The 0–0 Franck–Condon factor for ²⁷Al²⁸Si → ²⁷Al²⁸Si⁺

In the photoionization of ²⁷Al²⁸Si, each electronic state has a vibrational Hamiltonian H = −B d²/dρ² + V on ρ = r/rₑ > 0, where r is the bond length and z = 1 − 1/ρ. In cm⁻¹, for the reduced mass 13.735 u, without rotation or electron spin:

²⁷Al²⁸Si (⁴Σ⁻): rₑ = 2.427 Å, B = 0.2084, V = 175900z² − 187000z³ − 132000z⁴ − 204000z⁵ + 4500000z⁶, fitted to CCSD(T)/def2-TZVPP energies from 2.15 to 2.90 Å.
²⁷Al²⁸Si⁺ (³Σ⁻): rₑ = 2.419 Å, B = 0.2097, V = 136000z² − 290000z³ − 190000z⁴ − 5000z⁵ + 3500000z⁶, fitted to CCSD(T)/def2-TZVPP energies from 2.16 to 3.02 Å.

Outside those ranges each V is only made to keep a single well. These rounded numbers define the problem. Use energy bounds to enclose q, the squared overlap in r of the two exact ground states. All claims are about this model, not about experiment.

Bounds, including any figure marked "at least", are rounded outwards (lower ones down, upper ones up), with Eckart's ε − L and α rounded up, and β − L down. Percentages, ratios and ⟨V⟩ (as ε less the kinetic energy) come from the printed numbers, but ε − L for several functions does not.

If a trial state has energy ε, and L ≤ E₀ and ε < β ≤ E₁, then Eckart's inequality limits its angle α from the ground state: sin²α ≤ (ε − L)/(β − L), in radians. A better L is Temple's, ε − σ²/(β − ε), where σ² is the energy variance. Kratzer's potential D(z − η)² supplies a first L, and β, through its levels D(1 − η)²(1 − g/n²), with g = D/B and n = v + ½ + √(g + ¼).

For ²⁷Al²⁸Si, V ≥ 135570(z − 0.0003)² − 0.06 (g = 650530) gives L = 167.8, and V ≥ 136000(z − 0.0007)² − 1 gives β = 501.9. The state ρ^917.8 exp(−916ρ) has kinetic energy 0.2084·916²/1834.6 = 95.312 and ⟨V⟩ ≈ 95.695, so ε ≤ 191.007. Then sin²α ≤ 23.3/334.1, and α ≤ 0.268. Its energy variance is 34.31, so Temple's bound is L = 190.896, which gives sin²α ≤ 0.111/311.0 and α ≤ 0.0189. On a grid, uncertified, α = 0.0052.

For ²⁷Al²⁸Si⁺, V ≥ 60000z² (g = 286120) gives L = 112.0, and V ≥ 60700(z − 0.002)² − 1 gives β = 334.7. The state ρ^799.6 exp(−797ρ) has kinetic energy 0.2097·797²/1598.2 = 83.346 and ⟨V⟩ ≈ 84.451, so ε ≤ 167.797. Then sin²α ≤ 55.8/222.7, and α ≤ 0.525. Its energy variance is 123.3, so Temple's bound is L = 167.057, which gives sin²α ≤ 0.740/167.6 and α ≤ 0.0665. On a grid, uncertified, α = 0.011.

In r the trial states decay as exp(−377.42068r) and exp(−329.47499r), and peak at 2.4318 and 2.4269 Å. With I(n, k) = Γ(n)/kⁿ their overlap is

I(1718.4, 706.89567)/√(I(1836.6, 754.84136)·I(1600.2, 658.94998)) ≈ 0.99802 ≈ cos 0.06291.

Angles between states obey the triangle inequality, so with Temple's bounds the exact states are 0.06291 ± 0.0854 apart, and 0.978 ≤ q ≤ 1.000. The table's later rows mix in neighbouring powers of ρ, equally on both sides, and θ is the angle between the two trial states.

functions | L from | ε − L of ²⁷Al²⁸Si | α of ²⁷Al²⁸Si | ε − L of ²⁷Al²⁸Si⁺ | α of ²⁷Al²⁸Si⁺ | θ | q | width/0.995875 | time
1 | Kratzer | 23.3 | 0.268 | 55.8 | 0.525 | 0.0629 | [0.42, 1.00] | 58% | –
1 | Temple | 0.111 | 0.0189 | 0.740 | 0.0665 | 0.06291 | [0.978, 1.000] | 2.2% | 6 ms
3 | Temple | 0.111 | 0.0189 | 0.735 | 0.0663 | 0.06256 | [0.978, 1.000] | 2.2% | 7 ms
5 | Temple | 4.26×10⁻⁵ | 0.000371 | 0.00166 | 0.00316 | 0.064439 | [0.99538, 0.99630] | 0.092% | 10 ms
7 | Temple | 1.04×10⁻⁶ | 5.79×10⁻⁵ | 0.000113 | 0.000823 | 0.0644457 | [0.99573, 0.99597] | 0.024% | 20 ms
9 | Temple | 1.24×10⁻⁸ | 6.32×10⁻⁶ | 4.66×10⁻⁶ | 0.000168 | 0.0644457 | [0.995830, 0.995875] | 0.0045% | 30 ms

Three functions gain almost nothing over one. From 1 to 9 functions the sum of Temple's two gaps shrinks 180000-fold, but that of the angles, which go as their square roots, only 490-fold. In the last row ²⁷Al²⁸Si⁺ contributes 96% of the total. Harmonic states exp(−a(r − rₑ)²/2), with a₁ = 155.971 and a₂ = 137.625 Å⁻² and centres 0.008 Å apart, would give q = [2√(a₁a₂)/(a₁ + a₂)]·exp(−0.008²a₁a₂/(a₁ + a₂)) ≈ 0.99339, too low by at least 0.0024. Since q > ½, no other level of ²⁷Al²⁸Si⁺ can take a larger share than v = 0. The nine functions put the zero-point energies in [190.97698, 190.97699] and [167.67266, 167.67267], so it changes by an amount in [−23.30433, −23.30431] cm⁻¹.

Gaps and ratios use the printed bounds unless stated. Intermediate decimals and uncertified values are each rounded from full precision.